Order of two Bloch levels at Γ in a tetragonal lattice with space group P4₂

A particle in the infinite continuum has H = −∇² + V, with

V = −0.5 C₁ + C₂ − 0.3 C₃
C₁ = cos x cos z − cos y cos z
C₂ = sin x sin y sin z
C₃ = cos(2x − y) + cos(x + 2y)

The coordinates are the phases bᵢ·r of the cell's reciprocal basis, so ∇² = ∂x² + ∂y² + 1.5∂z², with energies in units of ħ²b₁²/2m. Reciprocal vectors G = (h, j, l) have integer entries, and |G|² = h² + j² + 1.5l².

At Bloch vector k = (0, 0, 0), sector A is even under (x, y, z) → (−y, x, z + π). Sector B is odd under (−y, x, z + π). Bound their lowest levels, E_A and E_B, and Δ = E_B − E_A.

Bounds are rounded outwards (lower ones down, upper ones up). Percentages and bounds on Δ come from the printed numbers.

Term by term V ≥ −(0.5×2 + 1×1 + 0.3×2) = −2.6, and subdividing the cell proves V ≥ v = −1.43.

Sector A has symmetrized waves of kinetic energy 0, 1, 2, …, of which 15 are needed.

function | kinetic energy t | mean square
f₁ = 1 | 0 | 1
f₂ = cos x cos y | 2 | 1/4
f₃ = cos x cos z − cos y cos z | 2.5 | 1/2
f₄ = sin x sin y cos z | 3.5 | 1/8
f₅ = sin x sin y sin z | 3.5 | 1/8
f₆ = cos 2x + cos 2y | 4 | 1
f₇ = cos(2x − y) + cos(x + 2y) | 5 | 1
f₈ = cos 2x cos z − cos 2y cos z | 5.5 | 1/2
f₉ = cos 2z | 6 | 1/2
f₁₀ = cos x cos y cos 2z | 8 | 1/8
f₁₁ = sin 2x sin 2y cos z | 9.5 | 1/8
f₁₂ = cos 2x cos 2z + cos 2y cos 2z | 10 | 1/2
f₁₃ = cos(2x + y) sin 2z + cos(x − 2y) sin 2z | 11 | 1/2
f₁₄ = cos(2x − y) sin 2z + cos(x + 2y) sin 2z | 11 | 1/2
f₁₅ = cos(3x − y) cos z − cos(x + 3y) cos z | 11.5 | 1/2

C₁f₁ = f₃
C₂f₁ = f₅
C₃f₁ = f₇
Vf₁ = −0.5 f₃ + f₅ − 0.3 f₇
C₁f₃ = (1/2) f₁ − f₂ + (1/4) f₆ + (1/2) f₉ − f₁₀ + (1/4) f₁₂
C₂f₃ = −(1/8) f₁₃ + (1/8) f₁₄
C₃f₃ = f₄ − (1/2) f₈ − f₁₁ + (1/2) f₁₅
Vf₃ = −0.25 f₁ + 0.5 f₂ − 0.3 f₄ − 0.125 f₆ + 0.15 f₈ − 0.25 f₉ + 0.5 f₁₀ + 0.3 f₁₁ − 0.125 f₁₂ − 0.125 f₁₃ + 0.125 f₁₄ − 0.15 f₁₅

So f₁ has energy θ = 0, and squared couplings (after normalization) w₃ = 0.5²/2 = 0.125, w₅ = 1²/8 = 0.125 and w₇ = 0.3² = 0.09. Orthogonal to f₁ and f₃, H ≥ t + v ≥ 1 − 1.43 = −0.43. So E = −0.431 is a lower bound if the Schur complement of H − E on f₁ and f₃ is nonnegative. Each other function lowers that by at most the product of its couplings over t + v − E, which leaves [[a, b], [b, c]], with
a = 0.431 − 0.125/2.501 − 0.09/4.001 ≥ 0.3585
c = 1.4655 − 0.0625/1.001 − 0.01125/2.501 − 0.015625/3.001 − 0.01125/4.501 − 0.03125/5.001 − 0.03125/7.001 − 0.01125/8.501 − 0.0078125/9.001 − 0.015625/10.001 − 0.01125/10.501 ≥ 1.3753
b = −0.25
As a > 0 and ac ≥ b², E_A ≥ −0.431. From above, f₁ + u f₃ has energy (−0.5 u + 1.25 u²)/(1 + 0.5 u²), and u = 0.2 gives E_A ≤ −0.049.

Sector B starts at t = 1, 1.5, 1.5, …, of which 13 are needed.

function | t | mean square
g₁ = cos x − cos y | 1 | 1
g₂ = cos z | 1.5 | 1/2
g₃ = sin x sin y | 2 | 1/4
g₄ = cos x cos y cos z | 3.5 | 1/8
g₅ = cos 2x − cos 2y | 4 | 1
g₆ = cos 2x cos z + cos 2y cos z | 5.5 | 1/2
g₇ = cos(2x + y) sin z + cos(x − 2y) sin z | 6.5 | 1/2
g₈ = cos(2x − y) cos z + cos(x + 2y) cos z | 6.5 | 1/2
g₉ = cos(2x − y) sin z + cos(x + 2y) sin z | 6.5 | 1/2
g₁₀ = cos x cos 2z − cos y cos 2z | 7 | 1/2
g₁₁ = sin 2x sin 2y | 8 | 1/4
g₁₂ = sin x sin y sin 2z | 8 | 1/8
g₁₃ = cos(3x − y) − cos(x + 3y) | 10 | 1

C₁g₁ = g₂ − 2 g₄ + (1/2) g₆
C₂g₁ = −(1/4) g₇ + (1/4) g₉
C₃g₁ = g₃ − (1/2) g₅ − g₁₁ + (1/2) g₁₃
Vg₁ = −0.5 g₂ − 0.3 g₃ + g₄ + 0.15 g₅ − 0.25 g₆ − 0.25 g₇ + 0.25 g₉ + 0.3 g₁₁ − 0.15 g₁₃
C₁g₂ = (1/2) g₁ + (1/2) g₁₀
C₂g₂ = (1/2) g₁₂
C₃g₂ = g₈
Vg₂ = −0.25 g₁ − 0.3 g₈ − 0.25 g₁₀ + 0.5 g₁₂

Here θ = 1, and w₂ = 0.5²/2 = 0.125, w₃ = 0.3²/4 = 0.0225, w₄ = 1²/8 = 0.125, w₅ = 0.15² = 0.0225, w₆ = 0.25²/2 = 0.03125, w₇ = 0.25²/2 = 0.03125, w₉ = 0.25²/2 = 0.03125, w₁₁ = 0.3²/4 = 0.0225 and w₁₃ = 0.15² = 0.0225. Keeping g₁ and g₂, with E = 0.06 below 1.5 − 1.43:
a = 0.94 − 0.0225/0.51 − 0.125/2.01 − 0.0225/2.51 − 0.03125/4.01 − 0.0625/5.01 − 0.0225/6.51 − 0.0225/8.51 ≥ 0.798
c = 0.72 − 0.045/5.01 − 0.03125/5.51 − 0.03125/6.51 ≥ 0.7
b = −0.25
As a > 0 and ac ≥ b², E_B ≥ 0.06. From above, g₁ + u g₂ has energy (1 − 0.5 u + 0.75 u²)/(1 + 0.5 u²), and u = 0.73 gives E_B ≤ 0.82.

So far 0.109 ≤ Δ ≤ 1.251, which already puts A lower. Now let P project on a sector's n functions of least kinetic energy, listed above or not. Ritz's upper bound ignores the rest. Schur's lower bound keeps the couplings to them, but lowers V to −1.43 among them. Aronszajn's lowers W = V + 1.43 ≥ 0 to WP(PWP)⁻¹PW, and also bounds the second level, which Temple's inequality needs.

sector | n | Ritz (upper) | Schur | Aronszajn | Temple | (upper − best lower)/splitting | time
A | 1 | 0.00 | −0.44 | −0.44 | no bound | 53% | 3 ms
A | 3 | 0.00 | −0.19 | −0.16 | −0.37 | 19% | 3 ms
A | 7 | −0.084 | −0.110 | −0.109 | −0.179 | 3.0% | 4 ms
A | 18 | −0.10237 | −0.10338 | −0.10334 | −0.11073 | 0.12% | 4 ms
A | 40 | −0.103170 | −0.103239 | −0.103239 | −0.104049 | 0.0083% | 7 ms
A | 88 | −0.10323207 | −0.10323256 | −0.10323256 | −0.10324243 | 5.9×10⁻⁵% | 18 ms
B | 1 | 1.00 | −0.07 | 0.02 | no bound | 118% | 3 ms
B | 3 | 0.82 | 0.39 | 0.48 | no bound | 41% | 3 ms
B | 8 | 0.764 | 0.715 | 0.718 | 0.386 | 5.5% | 4 ms
B | 19 | 0.7352 | 0.7269 | 0.7272 | 0.6356 | 0.96% | 5 ms
B | 43 | 0.72850 | 0.72833 | 0.72834 | 0.72473 | 0.019% | 8 ms
B | 97 | 0.72835512 | 0.72835433 | 0.72835433 | 0.72832073 | 9.5×10⁻⁵% | 22 ms

Hence 0.83158640 ≤ Δ ≤ 0.83158768, and A is lower. Among all the levels at this k (uncertified), E_A is band 1 and E_B is band 2.

First-order perturbation theory gives Δ = 1. Second order gives 0 − 0.125/2.5 − 0.125/3.5 − 0.09/5 ≈ −0.103714 for A, which is provably too low, by about 0.058% of |Δ|. For B it gives 1 − 0.125/0.5 − 0.0225/1 − 0.125/2.5 − 0.0225/3 − 0.03125/4.5 − 0.0625/5.5 − 0.0225/7 − 0.0225/9 ≈ 0.645978, which is provably too low, by about 9.9% of |Δ|.

Against E_A ≈ −0.10323, at n = 7 the Ritz value, −0.08460, is 0.01863 too high and the Schur bound, −0.10981, is 0.00658 too low. The omitted part of the state has mean kinetic energy 5.1 and mean potential −0.1 (uncertified), where the bound assumes −1.43. Giving every omitted function the least of their kinetic energies, 4, makes the Schur bound −0.12061, which multiplies its error by 2.6. Using the floor −2.6 instead makes the Schur bound −0.12126, which multiplies its error by 2.7.